Resonant atoms and molecules on the chain of fused hexagons at filling 2

Each site of the infinite chain of fused hexagons (two legs ABAB…, with rungs between the A sites) holds any number of atoms a and molecules b, with n = n_a + 2n_b. An A site (1/2 of all) has 2 leg bonds and 1 rung bond, and a B site has 2 leg bonds.
H = −Σ_leg K_ij − Σ_rung K_ij + Σ u_i, with K_ij = a_i†a_j + ½b_i†b_j + h.c. and u = 6n(n − 1) + 6n_b − 3(b†a² + h.c.).
Bound e, the lowest energy per site at mean density ⟨n⟩ = 2.

Bounds and percentage ranges are rounded outwards (lower ends down, upper ends up). Gaps and other percentages come from the printed numbers.

Anderson's bound writes H as a sum of overlapping cluster Hamiltonians h, each at least its lowest level. A chemical potential handles the density: replacing u by v = u − 16n shifts e by −32. Each h conserves N = Σ n, so small N can be diagonalized (levels at or near the minimum are rounded down, to certified floors). For the tail of large N, h is bounded by a sum of one-site floors, since ±K_ij ≤ n_i + n_j, and b†a² + h.c. ≤ 4n_b + ¼n_a(n_a − 1) gives u ≥ −(33/4)n + (21/4)n².
A leg bond, from A to B, has h = −K₁₂ + (1/3)v₁ + ½v₂. For N = 0…7 the lowest levels are 0, −8.333, −14.175, −17.963, −19.9116, −19.316, −16.694, −11.755. For whole n the floor is 1.75n² − (109/12)n ≥ 5n − 85/3 on A and 2.625n² − 13.125n ≥ 5n − 30.75 on B, so h ≥ 5N − 709/12, which is at least −19.0834 from N = 8 on.
A rung bond has h = −K₁₂ + (1/3)(v₁ + v₂). For N = 0…8 the lowest levels are 0, −6.333, −11.543, −14.759, −16.4521, −16.121, −14.055, −10.039, −4.206. For whole n the floor is 1.75n² − (109/12)n ≥ 8n − 125/3 on each end, so h ≥ 8N − 250/3, which is at least −11.3334 from N = 9 on.
So e ≥ 32 − 19.9116 + 1/4 × (−16.4521) ≥ 7.975.

For the star of bonds around an A site, let h be 0.95u − 13.58n at the centre, plus the mean of u − 13.93n − 2K over its 2 leg neighbours, plus 0.05u − 0.35n − 0.5K for its rung neighbour. For N = 0…11 the lowest levels are 0, −13.887, −21.834, −28.922, −33.889, −36.578, −38.064, −38.616, −38.6322, −38.134, −37.144, −35.688, and none is below −33.782 from there to N = 18. For whole n the floor is 4.9875n² − 23.9175n ≥ 4n − 38.865 on the centre, 2.625n² − 12.09n ≥ 4n − 24.645 on each of 2 tips and 0.2625n² − 1.2625n ≥ 4n − 26.375 on one tip, so h ≥ 4N − 114.53, which is at least −38.53 from N = 19 on. The stars add up to H with u replaced by u − 13.93n, so e ≥ 27.86 + 1/2 × (−38.6322) ≥ 8.543.

Trial states bound e from above. The best Gutzwiller product of one-site states that was found has probabilities P(0), P(1), … ≈ 0.002, 0.147, 0.697, 0.149, 0.005, <0.001, … with |⟨a⟩| = 1.01 and |⟨b⟩| = 0.11 on A, and 0.001, 0.119, 0.770, 0.108, 0.002, <0.001, … with |⟨a⟩| = 0.89 and |⟨b⟩| = 0.09 on B. From its unrounded amplitudes, on-site energy 11.502 and hopping −2.316 give e ≤ 9.186. Products of clusters of 2 sites, holding 1/2 of the leg bonds, give 9.082. Matrix-product states of bond dimension 2, 4, 8 and 12 give 9.027, 8.912, 8.861 and 8.850.

In the table, a cluster's bonds first have equal weights within a class, each with its share of its ends. Then each u, n and bond gets its own weight. The chemical potential is optimized for every entry. Sectors up to the listed N (lower for a row's smaller clusters) are certified one by one, on symmetric states, which hold the lowest level by Perron–Frobenius. Gaps from the reweighted bounds to 8.850 are relative to T = 2.28, the size of the hopping energy in the matrix-product state.
clusters | sites | N ≤ | states in the largest sector | e ≥ (equal) | e ≥ (reweighted) | gap | seconds
bonds | 2, 2 | 18 | 385 | 7.975 | 7.980 | 38% | 1
pairs of adjacent bonds of one class + rung bonds | 3, 3, 2 | 14 | 1124 | 8.275 | 8.322 | 23% | 2
stars | 4, 3 | 18 | 27742 | 8.474 | 8.543 | 13% | 15

Once averaged over the lattice's symmetries, a state has the same ⟨n⟩, ⟨u⟩ and ⟨K⟩ throughout each class, and reweighting exploits that. The optimum of the equally weighted stars has these uncertified averages (leaving out a cluster whose bonds' best weights are nearly 0, where any missing share lies):
part | averages | its best share of the class's u or K
α: 1 A site of degree 3 | ⟨n⟩ = 2.01, ⟨u⟩ = 11.82 | 0.94
β: 2 B sites of degree 1 | ⟨n⟩ = 1.99, ⟨u⟩ = 10.69 | 0.98
γ: 1 A site of degree 1 | ⟨n⟩ = 2.00, ⟨u⟩ = 11.16 | 0.05
2 leg bonds α–β | ⟨K⟩ = 2.07 | 0.99
1 rung bond α–γ | ⟨K⟩ = 2.28 | 1.00
After reweighting, ⟨u⟩ = 11.57 on A sites, ⟨u⟩ = 10.76 on B sites, ⟨K⟩ = 2.07 on leg bonds and ⟨K⟩ = 2.18 on rung bonds. Leaving the weights of n, of u or of the bonds unoptimized gives 8.488, 8.475 or 8.518. With all weights free, also making equivalent sites agree on every P(n) up to n = 5 gives 8.563. Thus 8.563 ≤ e ≤ 8.850, and the Gutzwiller bound is too high by 14% to 28% of T.

With the hopping scaled by s, using reweighted pairs of adjacent bonds of one class + rung bonds:
s | e ≥ | Gutzwiller e ≤
1/4 | 9.718 | 9.804
1/2 | 9.440 | 9.804
3/4 | 8.966 | 9.662
5/4 | 7.554 | 8.536
3/2 | 6.695 | 7.780
2 | 4.804 | 6.064
As e is concave in s, the true hopping energy at s = 1 is at least (4.804 − 8.85)/1 = −4.046 and at most (8.85 − 9.44)/0.5 = −1.18.